Borromean windows of AAAAB and its parts, in hollow wells

Particles move in the three-dimensional continuum at zero total momentum, with H = Σkᵢpᵢ² + gΣxᵢⱼ v(rᵢⱼ), p = −i∇ and v(r) = −r² exp(−r). Here k = ħ²/2m is 1 for A and 1 for B, and x is 0 for AA and 1 for AB. Like particles are bosons. For AAB, AAAB and AAAAB, numbered as written, bound the critical g above which H has negative spectrum. Which can be bound while none of their parts is?

Bounds are rounded outwards (lower ones down, upper ones up), which can only narrow a proved window. The table's ratios come from the printed bounds, and are also rounded outwards.

Counting nodes at zero energy shows that p² + gv first binds at g₀ ∈ [0.21685, 0.21686]. So a pair binds at g₀(kᵢ + kⱼ)/x, which is in [0.4337, 0.4338] for AB.
If the kinetic energy T is at least Σaᵢⱼpᵢⱼ², with each pᵢⱼ conjugate to rᵢⱼ, then H ≥ 0 for g ≤ g₀ min(a/x). The naive shares (kᵢ + kⱼ)/(number of bodies − 1) drop each pair's overall motion, and Hall and Post's (kᵢ + kⱼ)(mᵢ + mⱼ)/Σm do not. Better still, take a simplex with squared edges Dᵢⱼ, put (Dⱼₗ − Dᵢₗ)/2Dᵢⱼ of each spectator's pₗ into pᵢⱼ, match T whenever pᵢ = −pⱼ and the rest vanish, and tune D until a is nearly proportional to x. Shares and their equations are exact rationals, used unrounded, and decimals of a/x are rounded down. In the other direction, a trial state has negative energy above g = ⟨T⟩/⟨−Σxv⟩.

AAB. For AB, the naive a/x = 1 gives 0.2168, and Hall and Post's 4/3 gives 0.2891. Edges D₁₂ = 38 and D₁₃ = 26 give p₁₂ = (p₁ − p₂)/2 and p₁₃ = (p₁ − p₃)/2 − (3/13)p₂. Matching needs
a₁₂ + (361/338) a₁₃ = 2
(1/4) a₁₂ + (725/676) a₁₃ = 2
so T = (4/363) p₁₂² + (676/363) (p₁₃² + p₂₃²). Now a/x ≥ 1.862, and nothing binds up to 0.4037. A Gaussian with ⟨r²⟩ ≈ (82.1, 56.1) has ⟨T⟩ ≤ 0.1498 and ⟨Σxv⟩ ≤ −0.2545, so its energy is negative from g = 0.5887.

AAAB. For AB, the naive a/x = 2/3 gives 0.1445, and Hall and Post's 1 gives 0.2168. Edges D₁₂ = 136 and D₁₄ = 91 give p₁₂ = (p₁ − p₂)/2 and p₁₄ = (p₁ − p₄)/2 − (45/182)(p₂ + p₃). Matching needs
(3/2) a₁₂ + 1.1168 a₁₄ ≈ 2
(1/2) a₁₂ + 1.1278 a₁₄ ≈ 2
so T ≈ 0.01939 (p₁₂² + p₁₃² + p₂₃²) + 1.765 (p₁₄² + p₂₄² + p₃₄²). Now a/x ≥ 1.764, and nothing binds up to 0.3825. A Gaussian with ⟨r²⟩ ≈ (84.1, 56.1) has ⟨T⟩ ≤ 0.2141 and ⟨Σxv⟩ ≤ −0.3818, so its energy is negative from g = 0.5608.

AAAAB. For AB, the naive a/x = 1/2 gives 0.1084, and Hall and Post's 4/5 gives 0.1734. Edges D₁₂ = 55 and D₁₅ = 36 give p₁₂ = (p₁ − p₂)/2 and p₁₅ = (p₁ − p₅)/2 − (19/72)(p₂ + p₃ + p₄). Matching needs
2 a₁₂ + 1.1671 a₁₅ ≈ 2
(3/4) a₁₂ + 1.1672 a₁₅ ≈ 2
so T ≈ 0.0002644 (p₁₂² + p₁₃² + p₁₄² + p₂₃² + p₂₄² + p₃₄²) + 1.713 (p₁₅² + p₂₅² + p₃₅² + p₄₅²). Now a/x ≥ 1.713, and nothing binds up to 0.3714. A Gaussian with ⟨r²⟩ ≈ (85.6, 56.1) has ⟨T⟩ ≤ 0.2752 and ⟨Σxv⟩ ≤ −0.5090, so its energy is negative from g = 0.5407.

Sums of correlated Gaussians (their number and time in brackets) give upper bounds. The last column is the critical g relative to the g at which one of the cluster's pairs first binds, so it is at most 1.
cluster | critical g ≥ | ≤, small basis | ≤, large basis | ratio
AAB | 0.4037 | 0.4349 (8, 0.1 s) | 0.4306 (32, 0.8 s) | [0.930, 0.993]
AAAB | 0.3825 | 0.4311 (6, 0.2 s) | 0.4247 (28, 2.1 s) | [0.881, 0.980]
AAAAB | 0.3714 | 0.4221 (6, 0.7 s) | 0.4179 (28, 19 s) | [0.856, 0.964]
AAB is bound with no bound part for 0.4306 < g ≤ 0.4337. AAAB has negative spectrum before any pair does, but AAB is only excluded up to 0.4037, so which of them binds first is undecided. AAAAB has negative spectrum before any pair does, but AAAB is only excluded up to 0.3825, so which of them binds first is undecided.